Building a superpotential for a charge with two screening lengths, one function at a time

In the continuum in three dimensions, H = −½∇² + V(r) in atomic units, with V(r) = −(12e^(−r) + 10e^(−4r))/r. Bound the lowest level E with ℓ = 0 and with ℓ = 1 by factorizing H. Errors are relative to the binding energy.

Bounds are rounded outwards (lower ones down, upper ones up). Errors come from the printed numbers, unless stated otherwise.

For ℓ = 0 and any φ(r), let A = d/dr − 1/r + φ. On reduced radial functions H = ½A†A + L, where L = V + ½(φ′ + 2φ/r − φ²), so E ≥ inf L (Barta), as A†A ≥ 0. If the solution of Au = 0 has a finite norm and energy, it gives the upper bound ⟨L⟩. Maximizing inf L is a convex problem. Of 27 candidate terms, each step adds the one that does best and can be rounded and proved in interval arithmetic, with near ties going to the shorter formula. A few of the others, picked by rank, are compared with it, using unrounded and uncertified optima. The tables give each step's bounds, L at a few radii, and the time to round and prove the lower bound. Errors are measured from the middle of the node count's interval.

1. Alone, 1/(0.2 + r) leaves an error of 23%. Using a constant instead would make it 1.1 times as large, and using e^(−5r) instead would make it 1.2 times as large. With φ = 5.4/(0.2 + r), L = 5.4/(r(0.2 + r)) − 17.28/(0.2 + r)² − 12e^(−r)/r − 10e^(−4r)/r ≥ −240, tightest at r ≈ 0.042. Here u = r (0.2 + r)^(−5.4).
2. Adding r/(0.04 + r²) removes 95% of the error. That gain would be 99% as large with a constant, 98% with r e^(−25r²) and under 1% with 1/r. With φ = 4.5/(0.2 + r) + 3.26r/(0.04 + r²), L = 4.5/(r(0.2 + r)) + 4.89/(0.04 + r²) − 12.375/(0.2 + r)² − 14.67r/((0.2 + r)(0.04 + r²)) − 12e^(−r)/r − 8.5738r²/(0.04 + r²)² − 10e^(−4r)/r ≥ −197.6, tightest at r ≈ 0.026 and 0.10. Here u = r (0.2 + r)^(−9/2) (0.04 + r²)^(−1.63).
3. Adding a constant removes 90% of the error. That gain would be 57% as large with r e^(−400r²), 34% with 1/(0.05 + r) and under 1% with 1/r. With φ = 0.46/(0.2 + r) + 0.195r/(0.04 + r²) + 19.773, L = 19.773/r − 195.4857645 + 0.46/(r(0.2 + r)) − 9.09558/(0.2 + r) + 0.2925/(0.04 + r²) − 3.855735r/(0.04 + r²) − 0.3358/(0.2 + r)² − 0.0897r/((0.2 + r)(0.04 + r²)) − 12e^(−r)/r − 0.2140125r²/(0.04 + r²)² − 10e^(−4r)/r ≥ −195.52, tightest at r ≈ 0.032 and 0.14.
4. Adding r e^(−5r) removes 88% of the error. That gain would be 99% as large with r/(0.0025 + r²). With φ = 0.448/(0.2 + r) − 0.05r/(0.04 + r²) + 19.764 + 8.625r e^(−5r), φ′ = −11.2/(1 + 5r)² + 1.25(1 + 5r)(5r − 1)/(1 + 25r²)² + 8.625(1 − 5r)e^(−5r) and L ≥ −195.316, tightest at r ≈ 0.022 and 0.084.
5. Adding e^(−5r) removes 83% of the error. That gain would be 97% as large with r/√(0.04 + r²). With φ = 0.55/(0.2 + r) − 0.118r/(0.04 + r²) + 19.76 + 10.496r e^(−5r) − 0.5086e^(−5r), φ′ = −0.55/(0.2 + r)² + 2.95(1 + 5r)(5r − 1)/(1 + 25r²)² + 10.496(1 − 5r)e^(−5r) + 2.543e^(−5r) and L ≥ −195.2928, tightest at r ≈ 0.061 and 0.15.

A validated node count gives −195.288003 < E < −195.288002.
step | lower | error | upper | error | L(0.008) | L(0.03) | L(0.061) | L(0.11) | L(0.2) | time
1 | −240 | 23% | −187.1 | 4.2% | 147 | −228 | −228 | −178 | −112 | 9 ms
2 | −197.6 | 1.2% | −195.17 | 0.060% | −172.8 | −197.4 | −195.8 | −197.4 | −176.8 | 30 ms
3 | −195.52 | 0.12% | −195.28788 | 0.000063% | −191.15 | −195.51 | −195.33 | −195.44 | −195.18 | 0.1 s
4 | −195.316 | 0.014% | −195.287959 | 0.000022% | −195.165 | −195.312 | −195.309 | −195.300 | −194.865 | 0.1 s
5 | −195.2928 | 0.0025% | −195.2879986 | 2.0×10⁻⁶% | −195.2568 | −195.2898 | −195.2928 | −195.2884 | −195.2340 | 0.2 s

Refitting without one term multiplies the final unrounded error by 31 (1/(0.2 + r)), 9.7 (r/(0.04 + r²)), 23 (a constant), 30 (r e^(−5r)) and 6.2 (e^(−5r)). At step 5 the dual optimum (uncertified), the lowest-energy distribution that these terms can't rule out, puts probabilities 0.185, 0.631 and 0.184 at r ≈ 0.0179, 0.0622 and 0.144. Its ⟨r⟩ ≈ 0.0691 and ⟨V⟩ ≈ −432 compare with the true 0.0691 and −432.

For ℓ = 1, L = V + ½(φ′ + 4φ/r − φ²).

1. Alone, 1/(1 + r) leaves an error of 9.5%. Using e^(−r) instead would make it 1.4 times as large, and using 1/√r instead would make it 6.2 times as large. With φ = 12/(1 + r), L = 24/(r(1 + r)) − 78/(1 + r)² − 12e^(−r)/r − 10e^(−4r)/r ≥ −25.8, tightest at r ≈ 0.19. Here u = r² (1 + r)⁻¹².
2. Adding r/(1 + r²) removes 97% of the error. That gain would be 99% as large with r e^(−r²). With φ = 11.06/(1 + r) + 4.18r/(1 + r²), L = 22.12/(r(1 + r)) + 10.45/(1 + r²) − 66.6918/(1 + r)² − 46.2308r/((1 + r)(1 + r²)) − 12e^(−r)/r − 12.9162r²/(1 + r²)² − 10e^(−4r)/r ≥ −23.61, tightest at r ≈ 0.36. Here u = r² (1 + r²)^(−2.09) (1 + r)^(−11.06).
3. Adding r e^(−r²) removes 36% of the error. That gain would be 82% as large with a constant. With φ = 11.06/(1 + r) + 9.5r/(1 + r²) − 5.308r e^(−r²), φ′ = −11.06/(1 + r)² − 9.5(1 + r)(r − 1)/(1 + r²)² + 5.308(2r² − 1)e^(−r²) and L ≥ −23.589, tightest at r ≈ 0.13 and 0.37.

A validated node count gives −23.5523015 < E < −23.5523014.
step | lower | error | upper | error | L(0.05) | L(0.14) | L(0.24) | L(0.38) | L(0.7) | time
1 | −25.8 | 9.5% | −23.36 | 0.82% | −5.6 | −25.0 | −25.4 | −22.5 | −16.2 | 20 ms
2 | −23.61 | 0.24% | −23.5510 | 0.0055% | −23.003 | −23.600 | −23.576 | −23.606 | −22.48 | 50 ms
3 | −23.589 | 0.16% | −23.552209 | 0.00039% | −22.980 | −23.585 | −23.559 | −23.588 | −23.182 | 90 ms

At step 3 the dual optimum (uncertified), the lowest-energy distribution that these terms can't rule out, puts probabilities 0.4572, 0.5408 and 0.0020 at r ≈ 0.1333, 0.3595 and 1.421. Its ⟨r⟩ ≈ 0.258 and ⟨V⟩ ≈ −72.3 compare with the true 0.258 and −72.2.

These factorizations alone put the excitation energy between 171.698 and 171.741.